The inverse-distance sum at C in OCSe from energy bounds alone

OCSe is linear, in the order O–C–Se along z. It has O–C = 1.16 Å and C–Se = 1.72 Å. Ĥ is the Coulomb Hamiltonian of 10 electrons (38 more are frozen) in 9 orbitals: 4π⁴ 12σ² 5π⁴ of Hartree–Fock (RHF) in cc-pVDZ, and the 4 virtual combinations closest to the STO-3G space. Its rounded integrals define a finite-basis problem, not the continuum one. Energies are in mEh, with totals counted from E(RHF) = −2512.562 Eh. The Fock levels are 4π −656 (64% on O), 12σ −611 (69% on Se), 5π −384 (83% on Se), 6π 187 (62% on C), 13σ 292 (58% on Se) and 14σ 944 (56% on C). Percentages are uncertified weights of orbitals on atoms and, below, of vectors in excitations i → a of the RHF determinant (only the largest are listed).

ψ is the lowest of 1386 ¹A₁ states (in C₂v), and A is the inverse-distance sum at C, Σ1/r over the active electrons, with r measured from the C nucleus (in a₀⁻¹). Operators are projected on these states. Enclose ⟨A⟩ in ψ from the concavity of the lowest energy of Ĥ + λA, using a sharp floor under the second level and these trial states, found anew at each λ in fixed orbitals: configuration interaction truncated by excitation rank. Bounds are rounded outwards. Widths are taken from the printed bounds; other table entries, intermediate steps and diagnostics use unrounded values.

As exceptions, the worked example's bounds on ⟨A⟩, its δ, each λ* and ratios quoted in the text come from the printed numbers. The Ritz bound U is rounded up, and Temple's L down.

Shell by shell, RHF gives 4×0.5386 (4π) + 2×0.4484 (12σ) + 4×0.3222 (5π) ≈ 4.340. A's spectrum lies between A₋ = 3.37 and A₊ = 7.68. With ψ as a trial state, the lowest ¹A₁ level of Ĥ + λ(A − 4.34) obeys E₀(λ) ≤ E₀(0) + λ(⟨A⟩ − 4.34). So ⟨A⟩ is enclosed by a Ritz bound U ≥ E₀(0) and Temple's L = E − σ²/(β − E) ≤ E₀(±λ), where E and σ are a trial state's mean energy and spread. β is the second level (at λ = 0, 86% 5π → 6π) rounded down, and is proved by an untimed Cholesky factorization after lifting the lowest state. λ is in mEh per a₀⁻¹.

CISDTQ (726 functions) has U = −97.35. At λ = 100, L = −92.936 − 29.342²/(192 + 92.936) ≈ −95.96, so ⟨A⟩ ≥ 4.34 + (−95.96 + 97.35)/100 ≈ 4.35. At λ = −100, L = −108.367 − 28.586²/(130 + 108.367) ≈ −111.80, so ⟨A⟩ ≤ 4.34 + (−97.35 + 111.80)/100 ≈ 4.49.
λ | E | σ | β | L | ⟨A⟩
−500 | −222.84 | 39.6 | −56 | −232.27 | ≤ 4.61
−200 | −126.21 | 29.9 | 91 | −130.33 | ≤ 4.51
−100 | −108.37 | 28.6 | 130 | −111.80 | ≤ 4.49
−50 | −102.02 | 28.5 | 147 | −105.28 | ≤ 4.50
−20 | −99.02 | 28.5 | 157 | −102.21 | ≤ 4.59
0 | −97.35 | 28.6 | 163 | −100.51 | –
20 | −95.95 | 28.8 | 170 | −99.06 | ≥ 4.25
50 | −94.34 | 29.0 | 178 | −97.42 | ≥ 4.33
100 | −92.94 | 29.3 | 192 | −95.96 | ≥ 4.35
200 | −94.86 | 29.9 | 216 | −97.74 | ≥ 4.33
500 | −136.10 | 26.3 | 260 | −137.85 | ≥ 4.25

Summed over excited states, the uncertified curvature −E₀″(0) is χ = 2×0.134²/365 (74% 5π → 6π) + 2×0.0935²/677 (32% 4π 5π → 6π²) + 2×0.361²/693 (39% 12σ → 13σ) + 2×0.152²/1182 (28% 12σ → 14σ) + … ≈ 0.000661. If the uncertainty δ = U − L(0) = 3.16 and χ stayed constant, ±λ would give a width of 2δ/λ + χλ, which is least, 0.13, at λ* = √(6.32/0.000661) ≈ 98. Of the actual 0.14, rounding aside, about 51% comes from curvature, 46% from the errors of L and the rest from the error of U.

For each trial space, trying round λ in a range set by λ*, the excitation gap and A's spread, and with the width in units of 0.0770, the distance from RHF's 4.3398 to the uncertified true 4.4168:
trial | dimension | ms each | δ | λ* | best λ tried | lower | upper | width
RHF | 1 | <0.1 | 840 | 1600 | 500, −200 | A₋ | A₊ | 56
CISD | 68 | 0.5 | 89 | 520 | 1000, −200 | 4.07 | 5.03 | 12
CISDT | 280 | 5 | 28 | 290 | ±200 | 4.27 | 4.70 | 5.6
CISDTQ | 726 | 62 | 3.2 | 98 | ±100 | 4.35 | 4.49 | 1.8
CISDTQ5 | 1128 | 210 | 0.23 | 26 | ±20 | 4.399 | 4.437 | 0.49
CISDTQ56 | 1339 | 490 | 0.0044 | 3.6 | ±5 | 4.4142 | 4.4194 | 0.068

From CISDTQ to CISDTQ56, δ shrinks 730-fold and the width 27-fold. The RHF value, 4.33983, is first excluded by CISDTQ, and CISDTQ56 proves that correlation in this space raises ⟨A⟩ by 0.0743 to 0.0796 a₀⁻¹. Of the uncertified shift, 0.0770, changes of occupation (chiefly 4π −0.079, 12σ −0.024, 5π −0.054, 6π +0.131 and 13σ +0.022) supply 0.0420. The other 0.0350 is off-diagonal, A_pq times the density matrix, with its largest terms from 4π–6π (4×0.205×0.0394 ≈ 0.032), 5π–6π (4×0.120×0.0228 ≈ 0.011) and 12σ–14σ (2×0.144×(−0.0239) ≈ −0.0069).

Varying C–Se, with new orbitals but λ kept near its best value above, CISDTQ56 gives:
C–Se | RHF value | β − U | δ | λ | lower | upper
1.50 Å | 4.497 | 298 | 0.0028 | ±2 | 4.5640 | 4.5682
1.72 Å | 4.34 | 261 | 0.0044 | ±5 | 4.4142 | 4.4194
2.00 Å | 4.264 | 234 | 0.010 | ±5 | 4.3269 | 4.3344
2.30 Å | 4.289 | 203 | 0.054 | ±10 | 4.328 | 4.346
2.80 Å | 4.31 | 71 | 0.96 | ±20 | 4.31 | 4.42

So ⟨A⟩ falls at each step up to 2.00 Å.